Is there a gap in a qubit chain with the moves 0011 ↔ 0100 ↔ 1000 and 0111 ↔ 1101?

Each site of an infinite chain has the states |0⟩, |1⟩, and H = Σhᵢ, where hᵢ acts on 4 consecutive sites as P₁ + P₂ + 2P₃, with orthogonal projectors on
P₁: 3|0011⟩ − 2|0100⟩ + 2|1000⟩
P₂: |0111⟩ − 3|1101⟩
P₃: the span of |0010⟩, |0110⟩
Bound Δ, the infimum of the positive spectrum over all finite defects and domain walls between zero-energy states.

All bounds are rounded outwards (lower ones down, upper ones up). The percentage width comes from the printed bounds, as does the percentage after “at least”, which is rounded down.

Up to period 3, the repeating patterns on which no term acts are 0, 1 and 01.

Upper bounds. H maps a finite defect in such patterns only to other shapes and positions of it, and any positive level among these is at least Δ (z is the Bloch phase per step, tried at ±1). A search of hundreds of defects for low levels gave these examples:
- …111 0 111… only hops, in steps of 2. On it 10H = 10 − 3z − 3z⁻¹. At z = 1 this is 2/5.
- …1010 0 111… reaches more than 1000 shapes. Keeping 3, 10, 40, 200, 1000 of them, always adding the narrowest neighbour (widths up to 4, 6, 7, 10, 12), and minimizing ⟨H²⟩/⟨H⟩, which ignores zero modes, gives Δ ≤ 0.136, 0.1216, 0.1215, 0.1213, 0.1212, the last at z = 1.

On 5 sites, h₁+h₂ splits the strings on which it acts into connected classes:
00010 (and 4 more with this spectrum): 2
00011 00100 00110 01000 10000: [[9,−6,0,6,0], [−6,38,0,−4,0], [0,0,43,−6,6], [6,−4,−6,8,−4], [0,0,6,−4,4]]/17, characteristic polynomial x(289x⁴ − 1734x³ + 3299x² − 2078x + 352), eigenvalues 0, 0.268, 0.729, 2.34, 2.66
00111 01001 01101 10001: [[107,−60,−51,60], [−60,40,0,−40], [−51,0,493,0], [60,−40,0,40]]/170, characteristic polynomial x(170x³ − 680x² + 535x − 16), eigenvalues 0, 0.0311, 1.03, 2.94
01110 11010 (and 2 more with this spectrum): [[1,−3], [−3,9]]/10, eigenvalues 0, 1
10011 10100 11000: [[9,−6,6], [−6,4,−4], [6,−4,4]]/17, eigenvalues 0 (×2), 1

On 7 sites, h₁+h₂+h₃+h₄ has these lowest classes:
the 41 strings connected to 0000011: eigenvalues 0.00691, 0.0660, 0.0666, 0.0990, …
0000111 0001001 0001101 0010001 0011001 0100001 1000001: [[107,−60,−51,60,0,0,0], [−60,380,0,−40,0,0,0], [−51,0,583,−60,0,60,0], [60,−40,−60,420,0,−40,0], [0,0,0,0,430,−60,60], [0,0,60,−40,−60,80,−40], [0,0,0,0,60,−40,40]]/170, eigenvalues 0.0677, 0.423, 0.529, 2.07, …
0001110 0010010 0011010 0100010 1000010: [[107,−60,−51,60,0], [−60,720,0,−40,0], [−51,0,583,−60,60], [60,−40,−60,420,−40], [0,0,60,−40,380]]/170, eigenvalues 0.517, 2.09, 2.39, 3.69, …
the 17 strings connected to 0011111: eigenvalues 0, 0.0119, 0.0229, 0.0251, 0.285, …
0111100 1101100 (and 1 more with this spectrum): [[1,−3], [−3,29]]/10, characteristic polynomial 5x² − 15x + 1, eigenvalues (15 − √205)/10, (15 + √205)/10
1001110 1010010 1011010 1100010: [[107,−60,−51,60], [−60,380,0,−40], [−51,0,493,0], [60,−40,0,380]]/170, characteristic polynomial (x − 2)(170x³ − 1020x² + 1735x − 606), eigenvalues 0.468, 2, 2.58, 2.95

Lower bounds. Let εₘ be the least nonzero level of m consecutive terms with open ends. Terms more than 3 apart commute, so their products are ≥ 0, and ‖h‖ ≤ 2. Squaring the block and adding its translates, as Knabe did, then gives Δ ≥ (mεₘ − 3² × 2)/(m − 3), which no length below makes positive. More flexibly, a semidefinite program makes Σᵢⱼhᵢhⱼ/(m − |i − j|) − γΣhᵢ/m + Y⊗1 − 1⊗Y ≥ 0 on the block, where Y acts on the excited states of m − 1 terms, within each class of strings that they connect. Over all translates Y cancels and only distant products are missing, so H² ≥ γH and Δ ≥ γ.
m | largest matrix | εₘ ≥ | in the class of | unknowns in Y | γ | seconds
4 | 41 | 0.00690 | 0000011 | 127 | fails (≈ −0.78) | 0.08
5 | 92 | 0.000122 | 00000011 | 1106 | fails (≈ −0.068) | 0.6
6 | 193 | 0.000122 | 000000011 | 5784 | 0.1147 | 29
7 | 399 | 0.000001 | 0000000011 | – | not run | 0.2

What mattered at m = 6. Each version of that inequality is limited by a worst block state (uncertified), whose products at distance 0, 1, … add up to about the best γ, in units of its energy. With Y = 0 it has 3, <1, 35, 5, 1, 56% of its energy on successive terms, whereas Y forces equal shares.
version | % of its energy in the leading parts of h | products by distance | γ
Y = 0 | P₁: 60, P₃: 36, P₂: 4 | 1.357, 0.093, −0.243, −2.197, 0.018, 0.004 | none
no products beyond distance 3 | P₁: 39, P₃: 32, P₂: 29 | 1.317, −0.486, −0.576, −0.546 | none
full | P₁: 68, P₃: 19, P₂: 13 | 1.187, −0.732, −0.236, −0.171, 0.050, 0.016 | 0.1147

So 0.1147 ≤ Δ ≤ 0.1212, a width of 5.4% of the upper bound. The level ε₇ ≤ 0.000002, with <1, <1, 7, 2, 25, 60, 6% of its energy on successive terms, lies at least 99% below Δ: the ends put it inside the bulk gap.